Is there a gap in a four-state chain with the moves 01 ↔ 02, 10 ↔ 20 and 31 ↔ 32?

Each site of an infinite chain has the states |0⟩, |1⟩, |2⟩, |3⟩, and H = Σhᵢ, where hᵢ acts on 2 consecutive sites as P₁ + P₂ + P₃ + P₄, with orthogonal projectors on
P₁: 3|01⟩ − |02⟩
P₂: |10⟩ + 2|20⟩
P₃: |31⟩ − 3|32⟩
P₄: |30⟩
Bound Δ, the infimum of the positive spectrum over all finite defects and domain walls between zero-energy states.

All bounds are rounded outwards (lower ones down, upper ones up). The percentage width comes from the printed bounds.

The moves conserve the counts N(1) + N(2) and N(3). Up to period 3, the repeating patterns on which no term acts are 0, 1, 2, 3, 12, 112 and 122.

Upper bounds. H maps a finite defect in such patterns only to other shapes and positions of it, and any positive level among these is at least Δ. A search of thousands of defects for low levels gave these examples:
- …000 111… and …000 2 111… form a closed class, which stays in place. On it 10H = [[9,−3], [−3,1]]. Here there is 1 zero mode, and the next level is 1.
- …000 1 000… and …000 2 000… form a closed class, which stays in place. On it 10H = [[11,1], [1,9]]. Here the lowest level is (10 − √2)/10 ≤ 0.8586.
- …333 1 000… and …333 2 000… form a closed class, which stays in place. On it 10H = [[3,1], [1,17]]. Here the lowest level is (2 − √2)/2 ≤ 0.292894.

On 3 sites, h₁+h₂ splits the strings on which it acts into connected classes:
001 002 (and 14 more with this spectrum): [[9,−3], [−3,1]]/10, eigenvalues 0, 1
010 020: [[11,1], [1,9]]/10, characteristic polynomial 50x² − 100x + 49, eigenvalues (10 − √2)/10, (10 + √2)/10
030 (and 5 more with this spectrum): 1
101 102 201 202: [[11,−3,4,0], [−3,3,0,4], [4,0,17,−3], [0,4,−3,9]]/10, eigenvalues 0, 1 (×2), 2
301 302: [[19,−3], [−3,11]]/10, eigenvalues 1, 2
310 320: [[3,1], [1,17]]/10, characteristic polynomial 2x² − 4x + 1, eigenvalues (2 − √2)/2, (2 + √2)/2

A short certificate, checked exactly, is M = {h₁,h₂} + ΣᵢΣ_P aᵢ(P) Pᵢ ≥ 0, where h = ΣP:
projector | a₁, a₂ | 1 − Σa
P₁, P₄ | 0.4, 0.32 | 0.28
P₂ | 0.01, 0.71 | 0.28
P₃ | 0.71, 0.01 | 0.28
The anticommutators have total weight 1 at distance 1, as in H², and farther terms commute and have products ≥ 0. So the translates of M add up to at most H² − 0.28H, and Δ ≥ 0.28. On each class of connected states on which a term acts, M is
001 002: [[36,−12], [−12,4]]/125, eigenvalues 0, 8/25
010 020: [[311,132], [132,264]]/500, characteristic polynomial 12500x² − 14375x + 3234, eigenvalues 0.307, 0.843
011 021 (and 2 more with this spectrum): [[9,−3], [−3,1]]/25, eigenvalues 0, 2/5
030 (and 3 more with this spectrum): 8/25
031 032 (and 5 more with this spectrum): [[1,−3], [−3,9]]/1000, eigenvalues 0, 1/100
101 102 201 202: [[325,−108,362,−120], [−108,37,−120,42], [362,−120,868,−288], [−120,42,−288,100]]/500, eigenvalues 0, 1/100, 8/25, 233/100
110 120 (and 4 more with this spectrum): [[71,142], [142,284]]/500, eigenvalues 0, 71/100
300 (and 1 more with this spectrum): 2/5
301 302: [[311,−87], [−87,79]]/125, eigenvalues 2/5, 68/25
310 320: [[13,171], [171,2407]]/1000, characteristic polynomial 20000x² − 48400x + 41, eigenvalues 0.000847, 2.42

Lower bounds. Let εₘ be the least nonzero level of m consecutive terms with open ends. Terms more than 1 apart commute, so their products are ≥ 0, and ‖h‖ ≤ 1. Squaring the block and adding its translates, as Knabe did, then gives Δ ≥ (mεₘ − 1)/(m − 1). Gosset and Mozgunov's weights j(m + 1 − j) on the terms give (35/32)(ε₅ − 1/7) at m = 5. More flexibly, a semidefinite program makes Σᵢⱼhᵢhⱼ/(m − |i − j|) − γΣhᵢ/m + Y⊗1 − 1⊗Y ≥ 0 on the block, where Y acts on the excited states of m − 1 terms, within each class of strings that they connect. Over all translates Y cancels and only distant products are missing, so H² ≥ γH and Δ ≥ γ.
m | largest matrix | εₘ ≥ | in the class of | Knabe | Gosset–Mozgunov | unknowns in Y | γ | seconds
2 | 4 | 0.2928 | 310 | none | none | 4 | 0.292893 | 0.04
3 | 4 | 0.2928 | 0310 | none | none | – | not run | 0.02
4 | 8 | 0.2928 | 00310 | 0.0570 | 0.110 | – | not run | 0.07
5 | 16 | 0.2928 | 000310 | 0.116 | 0.164 | – | not run | 0.3

What mattered at m = 2. Each version of that inequality is limited by a worst block state (uncertified), whose products at distance 0, 1, … add up to about the best γ, in units of its energy.
version | % of its energy in the leading parts of h | products by distance | γ
Y = 0 | P₂: 50, P₃: 50 | 1.000, −1.414 | none
full | P₂: 50, P₃: 50 | 1.000, −0.707 | 0.292893

So 0.292893 ≤ Δ ≤ 0.292894, a width of under 0.001% of the upper bound.